Seven quantum particles joined as a network of 14 bonds: bounds from springs

Seven distinguishable particles of mass 1 move in the three-dimensional continuum at zero total momentum. They are bonded along 12, 13, 14, 15, 16, 17, 23, 27, 36, 45, 46, 47, 56, 57, and H = Σpᵢ²/2mᵢ + Σ_bonds v(r), with ħ = 1. Bound the ground-state energy E for v = ln r and v = r⁴.

Bounds are rounded outwards (lower ones down, upper ones up), and the constants in their formulas in the safe direction. Percentages come from the printed numbers.

If the kinetic energy is at least Σap², with each p conjugate to its bond, then E is at least the sum of the lowest levels e(a) of ap² + v. The naive split divides each particle's 1/2m equally among its bonds. Any springs kr²/2 on the bonds give a split that wastes nothing: if their ground state has ⟨r²⟩ = (3/2)D on a bond, then a = kD²/2 and p = Σₗ⟨rₗ·r⟩pₗ/⟨r²⟩ (optimized Hall–Post). In the tables D, a and e are rounded down in turn, and sums count each bond of a row. For k = 1 the normal modes' z = ω² solve (z − 3)(z − 5)²(z − 7)(z² − 8z + 13) = 0, and are 2.27, 3, 5, 5, 5.73, 7, so Σω = ΣD ≈ 12.75.
bonds | naive a | D | a
12, 13 | 1/12 + 1/6 = 1/4 | 0.912940 | 0.416729
14, 15 | 1/12 + 1/8 = 5/24 | 0.844849 | 0.356884
16, 17 | 1/12 + 1/8 = 5/24 | 0.841827 | 0.354336
23 | 1/6 + 1/6 = 1/3 | 1.024563 | 0.524864
27, 36 | 1/6 + 1/8 = 7/24 | 0.988065 | 0.488136
45 | 1/8 + 1/8 = 1/4 | 0.894427 | 0.399999
46, 47, 56, 57 | 1/8 + 1/8 = 1/4 | 0.913930 | 0.417634

For v = ln r, scaling gives e(a) ≥ 1.04433 + (ln a)/2. The best springs obey k ∝ 1/D, solved by iteration (0.06 s) and rounded.
bond | naive e | e at k = 1 | tuned k | D | a | e
12 (×2) | 0.3511 | 0.60667 | 0.88 | 0.98349 | 0.42559 | 0.61719
14 (×2) | 0.2600 | 0.52915 | 1 | 0.86293 | 0.37232 | 0.55032
16 (×2) | 0.2600 | 0.52557 | 0.99 | 0.86975 | 0.37445 | 0.55318
23 | 0.4950 | 0.72202 | 0.75 | 1.14650 | 0.49292 | 0.69062
27 (×2) | 0.4282 | 0.68574 | 0.8 | 1.07677 | 0.46377 | 0.66014
45 | 0.3511 | 0.58618 | 0.93 | 0.92450 | 0.39743 | 0.58296
46 (×4) | 0.3511 | 0.60775 | 0.91 | 0.95205 | 0.41241 | 0.60146
Summing over bonds gives E ≥ 4.8491 (naive), 8.43346 (k = 1) and 8.44108 (tuned k). Parabolas α + 0.596 kr²/2 that touch v lie above it, so envelope theory gives Σα + (3/2)Σω ≤ −2.6476 + 18.1304 × √0.596, and E ≤ 11.3493. A Gaussian with variances sD has ⟨H⟩ ≤ 4.5326/s + 7 ln s + 4.8087, so E ≤ 8.7665 at s = 0.648. Write it as exp(−ρ²/4s). Any function of this hyperradius ρ sees at most −1.0073∇² + 14 ln ρ − 15.027 in 18 dimensions, the operator that reproduces those terms, so E ≤ 8.7031.
Thus 8.44108 ≤ E ≤ 8.7031. Relative to ⟨T⟩ = 7, the three splits fall short by 55%, 3.9% and 3.7%, and the envelope misses by 38%. Tuning the springs closes 3% of the gap left at k = 1.

For v = r⁴, scaling gives e(a) ≥ 3.79967 a^(2/3). The best springs obey k ∝ D, solved by iteration (0.06 s) and rounded.
bond | naive e | e at k = 1 | tuned k | D | a | e
12 (×2) | 1.507 | 2.11989 | 0.91 | 0.948465 | 0.409311 | 2.09466
14 (×2) | 1.335 | 1.91174 | 0.86 | 0.898903 | 0.347451 | 1.87791
16 (×2) | 1.335 | 1.90263 | 0.86 | 0.890494 | 0.340981 | 1.85452
23 | 1.826 | 2.47235 | 1 | 1.040621 | 0.541446 | 2.52415
27 (×2) | 1.671 | 2.35562 | 0.98 | 1.014207 | 0.504021 | 2.40645
45 | 1.507 | 2.06277 | 0.9 | 0.942809 | 0.399999 | 2.06277
46 (×4) | 1.507 | 2.12296 | 0.92 | 0.958333 | 0.422464 | 2.13930
Summing over bonds gives E ≥ 21.057 (naive), 29.60672 (k = 1) and 29.61120 (tuned k). Parabolas α + 3.39 kr²/2 that touch v lie below it, so envelope theory gives Σα + (3/2)Σω ≥ −8.426 + 18.311 × √3.39, and E ≥ 25.288. A Gaussian with variances sD has ⟨H⟩ ≤ 4.5779/s + 190.56 s², so E ≤ 29.984 at s = 0.229. Functions of its hyperradius see at most −1.0174∇² + 0.52934 ρ⁴ in 18 dimensions, so E ≤ 29.888.
Thus 29.61120 ≤ E ≤ 29.888. Relative to the best upper bound, the three splits fall short by 30%, 0.94% and 0.93%, and the envelope misses by 15%. Tuning the springs closes 2% of the gap left at k = 1.